The ground-state spin of Mn₈ as a triply bridged double cubane

Sites 1, 2, 7, 8 are Mn²⁺ (s = 5/2); sites 3, 4, 5, 6 are Mn³⁺ (s = 2). H = Σ J Sᵢ·Sⱼ over 15 bonds (model values, cm⁻¹):
J = 6 on 1–3, 2–3, 2–7, 5–7, 5–8
J = 4 on 3–4, 3–6, 4–5, 5–6
J = 2 on 1–2, 1–4, 2–4, 6–7, 6–8, 7–8
Without diagonalizing, which total spin from 0 to 18 has the least energy E(S)? M is the total Sᶻ.

Bounds are rounded outwards (lower ones down, upper ones up). Differences and the percentage come from the printed bounds.

Lieb–Mattis fails on the loop 1–2–3–1, with its 3 antiferromagnetic bonds. A best collinear state turns 3, 4, 7, 8 down and frustrates 1–2, 3–4, 5–6, 7–8, for an energy −286.5 + 2×57 = −172.5 and |M| = 0.

S(A) sums the spins on the sites A, and a ⊗ b → c gives the sizes of two spins and of their sum. In a coupled state Sᵢ acts as gᵢS(A) (projection theorem), with g = 1 at first. Joining A to B adds the energy K times the product S(A)·S(B), where K = Σ J gᵢgⱼ over the bonds between them:
  Align S(1,2,6) to 7: g = 2/7 for s = 2 and 5/14 for s = 5/2, inner bonds 2×6.25 = 12.5.
  Align S(4,7,8) to 7: g = 2/7 for s = 2 and 5/14 for s = 5/2, inner bonds 2×6.25 = 12.5.
  S(4,7,8) with S₅, 7 ⊗ 2 → 5: product (30 − 56 − 6)/2 = −16, K = 4×(2/7) + 2×6×(5/14) = 38/7, energy −608/7; g scales by (56 − 16)/30 = 4/3 and −1/3.
  S(1,2,6) with S(4,5,7,8), 7 ⊗ 5 → 2: product (6 − 56 − 30)/2 = −40, K = 2×2×(5/14)×(8/21) + 6×(5/14)×(10/21) + 4×(−1/3)×(2/7) + 2×2×(2/7)×(10/21) = 254/147, energy −10160/147; g scales by (56 − 40)/6 = 8/3 and −5/3.
  S(1,2,4…8) with S₃, 2 ⊗ 2 → 0: product (0 − 6 − 6)/2 = −6, K = 2×6×(20/21) + 4×(−40/63) + 4×(16/21) = 752/63, energy −1504/21.
So min E ≤ 2×12.5 − 608/7 − 10160/147 − 1504/21 = −9927/49, with S = 0. A matrix-product state certifies E(0) ≤ −207. Any sector with a lower bound above that is out.

Split H − 22M into solvable pieces, whose minima add up to a lower bound. M′ is a piece's own M:
  −2 S₁·S₄ is least at 5/2 ⊗ 2 → 9/2: 2×(−5) = −10; likewise S₆·S₈
  2 S₂·S₃ is least at 5/2 ⊗ 2 → 1/2: 2×(−7) = −14; likewise S₅·S₇
  6 S₂·S₇ − 14M′ is least at 5/2 ⊗ 5/2 → 2: 6×(−5.75) − 14×2 = −62.5
  2 S₃·S(1,6) − 7M′ is least at 2 ⊗ 9/2 → 5/2: 2×(−11) − 7×(5/2) = −39.5; likewise S₅·S(4,8)
  2 S₃·S(2,6) is least at 2 ⊗ 9/2 → 5/2: 2×(−11) = −22; likewise S₅·S(4,7)
  S(1,3,4)² − 7M′ is least at spin 5/2: 8.75 − 7×(5/2) = −8.75; likewise S(5,6,8)²
  S(1,2,3,4)² − 8M′ is least at spin 3: 12 − 8×3 = −12; likewise S(5,6,7,8)²
Bonds in several pieces get their full J: 3×2 = 6 on 1–3, 2–3; 2×2 − 2 = 2 on 1–4; 2×2 = 4 on 3–4, 3–6 (and bonds equivalent by symmetry). The pieces' fields total 8 + 2×7 = 22 on 1, 3, 4, 5, 6, 8; 14 + 8 = 22 on 2, 7. Subtract the squares' s(s+1) terms, 100.5. The sum is −2×10 − 2×14 − 62.5 − 2×39.5 − 2×22 − 2×8.75 − 2×12 − 100.5 = −375.5, so at M = S, E(S) ≥ −375.5 + 22S. That reaches −207 at S ≈ 7.66, and excludes S ≥ 8.

A moment bound minimizes ⟨H⟩ requiring only ⟨O†O⟩ ≥ 0 for spin polynomials O of a given degree (at degree 3, scalars and vectors on connected sites), and that S² acts as S(S+1) in the moments used. Optimality adds two facts about a sector's lowest state: ⟨[H, Sᵢ·Sⱼ×Sₖ]⟩ = 0, and ⟨[O, [H, O]]⟩ ≥ 0 for O = Σ c Sᵢ·Sⱼ. Certified bounds on E(S) (costs are for S = 0), with a dash where one wasn't run:
S | multiplets | degree 1 (16 moments, <0.1 s) ≥ | degree 2 (230, 0.1 s) ≥ | + optimality (230, 0.2 s) ≥ | + degree 3 (1474, 6 s) ≥ | trial ≤
0 | 1650 | −249.37 | −207.54 | −207.34 | −207.02 | −207.00
1 | 4735 | −249.58 | −207.40 | −207.18 | −206.58 | −206.52
2 | 7221 | −249.37 | −206.71 | – | – | –
3 | 8844 | −248.42 | −205.37 | – | – | –
4 | 9500 | −246.56 | −203.26 | – | – | –
5 | 9250 | −243.61 | −200.20 | – | – | –
6 | 8290 | −239.20 | −194.84 | – | – | –
7 | 6890 | −232.38 | −184.84 | – | – | –
The spins not listed are already excluded.

Degree 1 removes none; degree 2 removes S = 2 to 7; optimality removes none; degree 3 removes S = 1. E(0) is enclosed to 0.02 cm⁻¹ (0.0097% of 207). So the ground state has S = 0, as the collinear state suggests. The lowest level of another spin lies between −206.71 + 207 = 0.29 and −206.52 + 207.02 = 0.5 cm⁻¹ higher.

Uncertified, symmetrized ⟨Sᵢ·Sⱼ⟩ at S = 0 in the last relaxation (trial state in brackets), for one bond of each symmetry class: 5.79 (5.79) on 1–2, −5.80 (−5.80) on 1–3, −5.82 (−5.82) on 1–4, −5.32 (−5.33) on 2–3, −5.11 (−5.12) on 2–4, −7.63 (−7.62) on 2–7, 3.64 (3.64) on 3–4, −4.54 (−4.54) on 3–6.